Lehmann's bounds on two ¹A₁ levels of He₃H⁵⁺ (regular tetrahedron, R = 1.25 bohr)

Two electrons move in the continuum around fixed nuclei: He(1), He(2), He(3) and H form a regular tetrahedron of edge R, where R = 1.25. In atomic units Ĥ = h₁ + h₂ + 1/r₁₂, with h = −∇²/2 − 2/r_He(1) − 2/r_He(2) − 2/r_He(3) − 1/r_H. Energies omit the nuclear repulsion, 3·2/1.25 + 3·4/1.25 = 14.4. The point group is C3v, with He(1) at (0.36, 0.63, −0.15), He(2) at (0.36, −0.63, −0.15), He(3) at (−0.72, 0, −0.15) and H at (0, 0, 0.87). In the sector ¹A₁ (totally symmetric), the levels are E₀ ≤ E₁ ≤ …, with each multiplet counted once. Enclose the lowest few together.

Energy bounds are rounded outwards (lower ones and ρ down, upper ones up), and certified gaps are rounded up. The height above E₀ and its percentage come from the printed bounds.

The states of h below −1.18 are counted by the eigenvalues above 1 of its Birman–Schwinger kernel. Expanding that in 2024 Sturmians, with a bound on the rest, shows that eigenvalue number 30 is at most 0.951, so there are only 29: 10×a₁ + 9×e + a₂. Gaussian orbitals |i⟩ approximate those, and 2×a₁ + 2×e more allow for correlation. Bounds on their residuals prove h ≥ Σ eᵢ|i⟩⟨i| − 1.18(1 − P), where P projects on all 35. These are the main ones used below, with their radius about the centre of charge, their mean inverse distance from each kind of centre (which shows where they sit) and their e:

orbital | √⟨r²⟩ | ⟨1/r_He(1)⟩ | ⟨1/r_H⟩ | e
1a₁ | 0.825 | 1.33 | 0.97 | −6.886
1e | 1.05 | 1.30 | 0.78 | −5.057
2a₁ | 1.21 | 0.85 | 1.42 | −4.171
3a₁ | 1.83 | 0.69 | 0.62 | −3.017
4a₁ | 1.7 | 0.72 | 0.81 | −2.650
5a₁ | 2.5 | 0.48 | 0.61 | −2.074
6a₁ | 3.2 | 0.44 | 0.41 | −1.686

Without repulsion a configuration has its bare energy, the sum of its e. A state with an electron outside P is only known to lie above −6.886 − 1.18 = −8.066, a ceiling on every bound from these orbitals. Bazley's projection restores part of the repulsion: by Cauchy–Schwarz, 1/r₁₂ is at least the operator that is (Q r₁₂ Q)⁻¹ on a set Q of configurations and 0 elsewhere, so that replacement lowers every level.

Alone in Q, a configuration is lifted by 1/⟨r₁₂⟩, which is less than its true ⟨1/r₁₂⟩, while the others stay at their bare energies. The lowest few are:

sector | configuration | bare | ⟨r₁₂⟩ | bare + 1/⟨r₁₂⟩ | ⟨1/r₁₂⟩
¹A₁ | (1a₁)² | −6.886 − 6.886 = −13.772 | 1.069 | −12.84 | 1.20
¹A₁ | 1a₁ 2a₁ | −6.886 − 4.171 = −11.057 | 1.255 | −10.26 | 1.02
¹A₁ | (1e)² | −5.057 − 5.057 = −10.114 | 1.233 | −9.30 | 1.21
¹A₁ | 1a₁ 3a₁ | −6.886 − 3.017 = −9.903 | 1.831 | −9.36 | 0.760
¹A₁ | 1a₁ 4a₁ | −6.886 − 2.650 = −9.536 | 1.717 | −8.95 | 0.737
¹A₁ | 1a₁ 5a₁ | −6.886 − 2.074 = −8.960 | 2.510 | −8.56 | 0.522
¹A₁ | 1a₁ 6a₁ | −6.886 − 1.686 = −8.572 | 3.066 | −8.25 | 0.460

That projection supplies a ρ ≤ Eₙ. Take the lowest n Ritz functions ψ of K correlated Gaussians, with upper bounds λ and residuals r = (Ĥ − λ)ψ. If their matrix of (Ĥ − x)(Ĥ − ρ) has k negative eigenvalues, then at least k levels lie between x and ρ, so Eₙ₋ₖ > x. That is Lehmann's bound. Even with half its kinetic energy, h is certified to stay above −8.9. So with T the electrons' kinetic energy and any s > 0, Ĥ + c ≥ (T + s)/2 for c = 17.8 + s/2. Dividing the product by Ĥ + c gives a weighted bound, in which (ρ + c)μ takes the place of ‖r‖² when x is near λ, for a certified μ ≥ 2⟨r|(T + s)⁻¹|r⟩. For comparison, "one by one" estimates the gap from applying that to single functions from the top down, each taking as its ρ the better of the result for the level above and Bazley's bound on it.

¹A₁ has 12·13/2 (a₁⊗a₁) + 11·12/2 (e⊗e) + 1·2/2 (a₂⊗a₂) = 145 configurations. With Q made from the lowest orbitals:

orbitals | size of Q | E₀ ≥ | E₁ ≥ | E₂ ≥
1 | 1 | −12.837 | −11.057 | −10.114
3 | 2 | −12.791 | −11.057 | −9.903
4 | 4 | −12.782 | −10.255 | −9.903
5 | 7 | −12.757 | −10.254 | −9.536
8 | 13 | −12.755 | −10.242 | −9.335
13 | 25 | −12.746 | −10.206 | −9.316
18 | 44 | −12.739 | −10.205 | −9.297
29 | 101 | −12.735 | −10.193 | −9.291
32 | 122 | −12.712 | −10.192 | −9.261
35 | 145 | −12.708 | −10.179 | −9.259

Take n = 2, ρ = −9.259, s = 5 and c = 20.3. In brackets is each Ritz value's gap to its weighted lower bound, with both rounded outwards:

K | λ₀ | λ₁ | seconds
4 | −12.553 (0.565) | −9.988 (2.192) | 0.6
8 | −12.614 (0.215) | −10.072 (0.947) | 1.5
16 | −12.641 (0.055) | −10.100 (0.316) | 3.4
32 | −12.646 (0.013) | −10.111 (0.081) | 8.5
64 | −12.6480 (0.0026) | −10.113 (0.014) | 24
128 | −12.64833 (0.00034) | −10.1139 (0.0018) | 80

At K = 128, the certified gaps compare with the estimates from the matrix's diagonal alone:

level | ‖r‖²/(ρ − λ) | unweighted gap | μ(ρ + c)/(ρ − λ) | weighted gap | one by one
E₀ | 0.483/3.38933 ≈ 0.14 | 0.15 | 9.86×10⁻⁵·11.041/3.38933 ≈ 0.00032 | 0.00034 | 0.00040
E₁ | 0.330/0.8549 ≈ 0.39 | 0.39 | 0.000133·11.041/0.8549 ≈ 0.0017 | 0.0018 | 0.0017

level | leading configurations (uncertified) | best enclosure | height above E₀
E₀ | (1a₁)² 98% | [−12.64867, −12.64833] | —
E₁ | 1a₁ 2a₁ 97% | [−10.1157, −10.1139] | [2.53263, 2.53477] (±0.042%)